9 repelling beads joined by 12 springs

Classical beads a to i move in a plane. Each of the springs ab, bc, bd, cd, cf, ci, de, ef, eg, fg, fi, gh has the energy r²/2, and each of the 36 pairs of beads adds 1/r, r being their distance. Springs can cross. Enclose the lowest energy E₀.

Bounds are rounded outwards (lower ones down, upper ones up), the best c down, and energies in other dimensions up. Gaps come from the printed bounds.

For any w > 0, 1/r ≥ m(w) − wr²/2 with m = (3/2)w^(1/3), and equality at w = 1/r³. Giving each pair a weight w leaves Σ m(w) plus a quadratic form in the positions, with the matrix Ω = L − L(w), where L is the springs' graph Laplacian and L(w) that of the weights. So Ω ⪰ 0 proves E₀ ≥ Σ m(w).

Equal weights. The degrees are 1, 3, 4, 3, 3, 4, 3, 1, 2, and det(λ − L) = λ(λ⁴ − 11λ³ + 41λ² − 59λ + 27)(λ⁴ − 13λ³ + 55λ² − 81λ + 27). Its lowest nonzero root, 0.46413, must cover the eigenvalue 9w of L(w), so w = 0.05157 and E₀ ≥ 20.09.

Paths. There are 12, 14, 7, 2, 1 pairs at graph distances D = 1, 2, 3, 4, 5. Try w = c/D³. By Cauchy–Schwarz a pair's r² is at most D times the sum of r² along a shortest path, so it loads each spring there by c/D², shared equally among such paths. The loads, divided by c, are
bc cf de fg: 1 + 3/4 + (5/2)/9 + 1/16 + (1/2)/25 = 2.1103
ab gh: 1 + 2/4 + 3/9 + 1/16 + 1/25 = 1.9358
bd eg: 1 + 2/4 + (3/2)/9 + 1/16 + (1/2)/25 = 1.7492
ci fi: 1 + 2/4 + 1/9 = 1.6111
cd ef: 1 + 2/4 = 1.5
Loads up to 1 keep Ω ⪰ 0, so c ≈ 0.4739. The unrounded c gives m ≈ 1.1694, 0.5847, 0.3898, 0.2924, 0.2339 and E₀ ≥ 25.76. Testing Ω directly allows c = 0.5224, for 26.61.

Free weights. E is convex in the Gram matrix of the beads, so its minimum in 8 dimensions is easy to find, and its unrounded distances give the best w, here rounded down.
pairs | D | r | w | m
ab gh | 1 | 1.248 | 0.514 | 1.2016
bc fg | 1 | 1.335 | 0.42 | 1.1233
bd eg | 1 | 1.202 | 0.575 | 1.2473
cd ef | 1 | 1.102 | 0.746 | 1.3604
cf | 1 | 1.323 | 0.432 | 1.1339
ci fi | 1 | 1.166 | 0.631 | 1.2866
de | 1 | 1.372 | 0.386 | 1.0922
ac fh | 2 | 2.534 | 0.0614 | 0.5918
ad eh | 2 | 2.372 | 0.0749 | 0.6323
be dg | 2 | 2.533 | 0.0615 | 0.5921
bf cg | 2 | 2.563 | 0.0593 | 0.5849
bi gi | 2 | 2.442 | 0.0686 | 0.6140
ce df | 2 | 1.741 | 0.189 | 0.8608
di ei | 2 | 2.173 | 0.0974 | 0.6902
ae dh | 3 | 3.740 | 0.0191 | 0.4010
af ch | 3 | 3.805 | 0.0181 | 0.3938
ai hi | 3 | 3.547 | 0.0224 | 0.4228
bg | 3 | 3.622 | 0.021 | 0.4138
ag bh | 4 | 4.860 | 0.00871 | 0.3086
ah | 5 | 6.091 | 0.00442 | 0.2462
Ω has the diagonal 0.277, 1.272, 1.443, 0.851, 0.851, 1.443, 1.272, 0.277, 0.361, and exact elimination finds only the positive pivots 0.277, 0.419, 0.897, 0.222, 0.160, 0.824, 0.03, 0.0009. So E₀ ≥ 27.509. Weights of 14 digits (<0.01 s) give 27.520059, and with the best of 150 descents in 2D,
27.520059 ≤ E₀ ≤ 27.520060.

Relative to the upper bound, the gap is 27% with equal weights, 6.4% with paths, 3.3% with the best c and under 0.0001% with free weights. The relaxed optimum spans 2 dimensions (numerically), with Σx² = 26.9, 3.67 along its principal axes. In 1D the best found is 37.943.